Which solvable potential comes closest to a regularized Yukawa well?

In the continuum in three dimensions, H = −∇² + V(r) (ħ = 1, mass ½), with V(r) = −80(e^(−r) − e^(−3r))/r. With n radial nodes, bound the levels (n = 0, ℓ = 0), (n = 0, ℓ = 1), (n = 0, ℓ = 2) and (n = 1, ℓ = 1) by pointwise comparison with solvable potentials. Errors, in brackets, are relative to the binding energy.

Bounds are rounded outwards (lower ones down, upper ones up). Errors and the gap come from the printed numbers.

Let U be V plus the centrifugal term. If U − W ≥ c everywhere, min–max puts each level above c plus W's level, and U − W ≤ c puts it below. Each c is proved in interval arithmetic, for rounded parameters. Only some of the forms tried are listed. On each side the last is the best, leaving aside any that barely improves on a simpler one. Errors are measured from the middle of the node count's interval.

For n = 0, ℓ = 0, U = −80(e^(−r) − e^(−3r))/r, and a validated node count gives −71.38 < E < −71.37.
- The Coulomb form, W = s(s − 1)/r² − b/r, has the level −b²/(2n + 2s)². With s = 1 and b = 9.34: W = −9.34/r and U − W ≥ −61.45, tightest at r ≈ 0.21. Adding −(9.34/2)² ≈ −21.81 gives E ≥ −83.3 (17%).
- The Pöschl–Teller form, W = α²s(s − 1)/sinh²(αr) − α²b(b + 1) sech²(αr), has the level −α²(b − s − 2n)² if b > s + 2n. With α = 3, s = 0.94 and b = 2.62: W = −0.5076/sinh²(3r) − 85.3596 sech²(3r) and U − W ≥ −47.65, tightest at r ≈ 0.096 and 0.37. Adding −(3·1.68)² ≈ −25.40 gives E ≥ −73.1 (2.4%).
- From below, the search found no gain from moving s away from 1 in the Coulomb form.
- The oscillator form, W = s(s − 1)/r² + b²r², has the level b(4n + 2s + 1). With s = 1 and b = 17: W = 289r² and U − W ≤ −115.13, tightest at r ≈ 0.30. Adding 17·3 ≈ 51.00 gives E ≤ −64.1 (10%).
- Pöschl–Teller, with α = 2, s = 1 and b = 5.11: W = −124.8884 sech²(2r) and U − W ≤ 0.2, tightest at r ≈ 0.26 and ∞. Adding −(2·4.11)² ≈ −67.57 gives E ≤ −67.3 (5.7%).
- The trigonometric Rosen–Morse form, W = s(s − 1)α²/sin²(αr) − bα cot(αr), has the level −b²/(2n + 2s)² + α²(n + s)² inside a wall at π/α. With α = 3.5, s = 1.37 and b = 11.5: W = 6.209525/sin²(3.5r) − 40.25 cot(3.5r) and U − W ≤ −73.27, tightest at r ≈ 0.11 and 0.40. Adding 4.795² − (11.5/2.74)² ≈ 5.38 gives E ≤ −67.8 (5.0%).
- From above, the search found no gain from moving s away from 1 in the oscillator form.
The gap is 7.4%. This is how far the two best curves lie from U:
r | 0.071 | 0.15 | 0.27 | 0.43 | 0.62
probability inside r | 2% | 15% | 50% | 85% | 98%
Pöschl–Teller, below | 1.34 | 1.18 | 0.99 | 0.37 | 6.26
trigonometric Rosen–Morse, above | 9.69 | 0.93 | 1.47 | 0.13 | 12.65

For n = 0, ℓ = 1, U = −80(e^(−r) − e^(−3r))/r + 2/r², and a validated node count gives −42.702 < E < −42.701.
- Coulomb, with s = 2 and b = 20.8: W = 2/r² − 20.8/r and U − W ≥ −21.91, tightest at r ≈ 0.38. Adding −(20.8/4)² ≈ −27.04 gives E ≥ −49.0 (15%).
- Pöschl–Teller, with α = 2, s = 1.83 and b = 4.1: W = 6.0756/sinh²(2r) − 83.64 sech²(2r) and U − W ≥ −22.753, tightest at r ≈ 0.23 and 0.57. Adding −(2·2.27)² ≈ −20.612 gives E ≥ −43.37 (1.6%).
- Pöschl–Teller, with α = 1.6, s = 2 and b = 5.96: W = 5.12/sinh²(1.6r) − 106.192896 sech²(1.6r) and U − W ≤ 0.14, tightest at r ≈ 0.42 and 7.0. Adding −(1.6·3.96)² ≈ −40.14 gives E ≤ −40.0 (6.3%).
- Kratzer, with s = 3.34 and b = 52.5: W = 7.8156/r² − 52.5/r and U − W ≤ 21.49, tightest at r ≈ 0.33 and 1.2. Adding −(52.5/6.68)² ≈ −61.77 gives E ≤ −40.2 (5.9%).
- Trigonometric Rosen–Morse, with α = 1.7, s = 2.61 and b = 27.7: W = 12.144069/sin²(1.7r) − 47.09 cot(1.7r) and U − W ≤ −33.362, tightest at r ≈ 0.24 and 0.57. Adding 4.437² − (27.7/5.22)² ≈ −8.472 gives E ≤ −41.83 (2.0%).

For n = 0, ℓ = 2, U = −80(e^(−r) − e^(−3r))/r + 6/r², and a validated node count gives −23.085 < E < −23.084.
- Coulomb, with s = 3 and b = 30.7: W = 6/r² − 30.7/r and U − W ≥ −0.17, tightest at r ≈ 0.55 and ∞. Adding −(30.7/6)² ≈ −26.18 gives E ≥ −26.4 (14%).
- Pöschl–Teller, with α = 1.6, s = 2.72 and b = 4.94: W = 11.976704/sinh²(1.6r) − 75.119616 sech²(1.6r) and U − W ≥ −10.828, tightest at r ≈ 0.36 and 0.78. Adding −(1.6·2.22)² ≈ −12.617 gives E ≥ −23.45 (1.6%).
- Pöschl–Teller, with α = 1.4, s = 3 and b = 6.31: W = 11.76/sinh²(1.4r) − 90.407156 sech²(1.4r) and U − W ≤ 0.18, tightest at r ≈ 0.59 and 5.5. Adding −(1.4·3.31)² ≈ −21.47 gives E ≤ −21.2 (8.2%).
- Kratzer, with s = 4.18 and b = 57.7: W = 13.2924/r² − 57.7/r and U − W ≤ 24.963, tightest at r ≈ 0.45 and 0.98. Adding −(57.7/8.36)² ≈ −47.636 gives E ≤ −22.67 (1.8%).
- Trigonometric Rosen–Morse, with α = 0.66, s = 3.94 and b = 48.9: W = 5.04581616/sin²(0.66r) − 32.274 cot(0.66r) and U − W ≤ 8.973, tightest at r ≈ 0.39 and 0.81. Adding 2.6004² − (48.9/7.88)² ≈ −31.747 gives E ≤ −22.77 (1.4%).

For n = 1, ℓ = 1, U = −80(e^(−r) − e^(−3r))/r + 2/r², and a validated node count gives −16.62 < E < −16.61.
- Coulomb, with s = 2 and b = 30.7: W = 2/r² − 30.7/r and U − W ≥ −0.17, tightest at r ≈ 0.55 and ∞. Adding −(30.7/6)² ≈ −26.18 gives E ≥ −26.4 (59%).
- Pöschl–Teller, with α = 1.6, s = 1.77 and b = 5.42: W = 3.489024/sinh²(1.6r) − 89.078784 sech²(1.6r) and U − W ≥ −10.71, tightest at r ≈ 0.23 and 0.95. Adding −(1.6·1.65)² ≈ −6.97 gives E ≥ −17.7 (6.5%).
- Pöschl–Teller, with α = 1.3, s = 2 and b = 6.7: W = 3.38/sinh²(1.3r) − 87.1871 sech²(1.3r) and U − W ≤ 0.12, tightest at r ≈ 0.66 and 7.0. Adding −(1.3·2.7)² ≈ −12.32 gives E ≤ −12.2 (27%).
- Kratzer, with s = 3.3 and b = 51.6: W = 7.59/r² − 51.6/r and U − W ≤ 20.88, tightest at r ≈ 0.32 and 1.3. Adding −(51.6/8.6)² ≈ −36.00 gives E ≤ −15.1 (9.1%).
- Trigonometric Rosen–Morse, with α = 0.74, s = 2.94 and b = 40.7: W = 3.12329136/sin²(0.74r) − 30.118 cot(0.74r) and U − W ≤ 2.7, tightest at r ≈ 0.25 and 1.0. Adding 2.9156² − (40.7/7.88)² ≈ −18.18 gives E ≤ −15.4 (7.3%).

By these comparisons, the step from (n = 0, ℓ = 2) up to (n = 1, ℓ = 1) is between 5.0 and 8.1, which proves their order.